He⁺ in a spherical cavity with a screening cloud: hypervirial bounds

In atomic units, H = −½∇² − 2/r + 12 − 64r² acts in the 3D continuum region r < 0.25, with ψ = 0 at r = 0.25. The terms after the first two are the potential of a uniform cloud of charge −2 that fills the ball. Use moments of the density to locate E, the second level with ℓ = 0, and its force on the wall at r = R = 0.25, meaning −∂E/∂R at fixed potential. Levels are counted within that sector.

Bounds, including intermediate ones, are rounded outwards (lower ones down, upper ones up). Gaps come from the printed numbers.

With r = 0.25x and e = 0.125E, u = r × (radial function) obeys −u″ + Qu = eu, where Q = −1/x + 3/2 − ½x². Let ∫u² dx = 1 and w = u′(1)². For g(0) = 0, the commutator with g∂ + ∂g gives ⟨Dg⟩ = g(1)w, where Dg = ½g‴ + 2(e − Q)g′ − Q′g. So
  g = x: w = 2e + ⟨1/x⟩ − 3 + 2⟨x²⟩
  g = x²: w = 4e⟨x⟩ + 3 − 6⟨x⟩ + 3⟨x³⟩
  g = x³: w = 6e⟨x²⟩ + 3 + 5⟨x⟩ − 9⟨x²⟩ + 4⟨x⁴⟩
  g = x⁴: w = 8e⟨x³⟩ + 12⟨x⟩ + 7⟨x²⟩ − 12⟨x³⟩ + 5⟨x⁵⟩
  g = x⁵: w = 10e⟨x⁴⟩ + 30⟨x²⟩ + 9⟨x³⟩ − 15⟨x⁴⟩ + 6⟨x⁶⟩
  g = x⁶: w = 12e⟨x⁵⟩ + 60⟨x³⟩ + 11⟨x⁴⟩ − 18⟨x⁵⟩ + 7⟨x⁷⟩
  g = x⁷: w = 14e⟨x⁶⟩ + 105⟨x⁴⟩ + 13⟨x⁵⟩ − 21⟨x⁶⟩ + 8⟨x⁸⟩
If Dg > 0 inside and g(1) ≤ 0, the two sides have opposite signs, so no level has that e. Dg is linear in e, so checking two energies excludes all between. The windows below are placed knowing the levels, from local-energy bounds.

g = x − 18x² + 49x³ − 123x⁵ + 133x⁶ − 42x⁷ has g(1) = 0 and
  x·Dg = e(2x − 72x² + 294x³ − 1230x⁵ + 1596x⁶ − 588x⁷) + 1 + 90x + 353x² − 4129x³ + 6819x⁴ − 906x⁵ − 2940x⁶ + 144x⁷ + 931x⁸ − 336x⁹.
At e = 16 that is 1 + 122x − 799x² + 575x³ + 6819x⁴ − 20586x⁵ + 22596x⁶ − 9264x⁷ + 931x⁸ − 336x⁹, which stays above 0.39 on 0 < x < 1, coming closest near x = 0.38.
At e = 22 that is 1 + 134x − 1231x² + 2339x³ + 6819x⁴ − 27966x⁵ + 32172x⁶ − 12792x⁷ + 931x⁸ − 336x⁹, which stays above 0.5 on 0 < x < 1, coming closest near x = 0.24.
This excludes 16 ≤ e ≤ 22.

g = x − 8x² − 25x³ + 205x⁴ − 395x⁵ + 308x⁶ − 86x⁷ has g(1) = 0 and
  x·Dg = e(2x − 32x² − 150x³ + 1640x⁴ − 3950x⁵ + 3696x⁶ − 1204x⁷) + 1 − 102x + 2383x² − 10188x³ + 12441x⁴ + 183x⁵ − 5637x⁶ − 564x⁷ + 2156x⁸ − 688x⁹.
At e = 25 that is 1 − 52x + 1583x² − 13938x³ + 53441x⁴ − 98567x⁵ + 86763x⁶ − 30664x⁷ + 2156x⁸ − 688x⁹, which stays above 0.48 on 0 < x < 1, coming closest near x = 0.02.
At e = 27 that is 1 − 48x + 1519x² − 14238x³ + 56721x⁴ − 106467x⁵ + 94155x⁶ − 33072x⁷ + 2156x⁸ − 688x⁹, which stays above 0.051 on 0 < x < 1, coming closest near x = 0.24.
This excludes 25 ≤ e ≤ 27.

Local-energy bounds show that the second level is the only one between e = 27 and 62, with the next Δ ≈ 49.0 higher. For each degree of g, linear programs extend chains of excluded windows inwards from those two values until the steps become small, each aimed part of the way to the known level and checked exactly. On what is left, any g with g(1) = 1 puts w between the extremes of Dg.
degree | new windows | e ≥ | e ≤ | gap/Δ | w ≥ | w ≤ | seconds
4 | 0 | 27 | 62 | 0.71 | – | – | 0.04
6 | 0 | 27 | 62 | 0.71 | – | – | 0.06
8 | 2 | 29 | 62 | 0.67 | – | – | 0.1
10 | 5 | 36 | 62 | 0.53 | – | – | 0.2
12 | 18 | 37.4 | 39.5 | 0.043 | 75.8 | 81.1 | 0.7
14 | 21 | 37.62 | 38.34 | 0.015 | 76.0 | 78.1 | 1
16 | 13 | 37.65 | 38.12 | 0.0096 | 76.1 | 77.5 | 0.9
The best of these give 301.2 ≤ E ≤ 305.0, and the force w/(2R³) = w/0.03125 lies between 2435 and 2480.

The eigenfunction has e ≈ 37.67, ⟨1/x⟩ ≈ 3.171, ⟨x⟩ ≈ 0.5008 and ⟨x²⟩ ≈ 0.3223 (uncertified), so the first relation reads w ≈ 75.34 + 3.17 − 3.00 + 0.64 ≈ 76.2.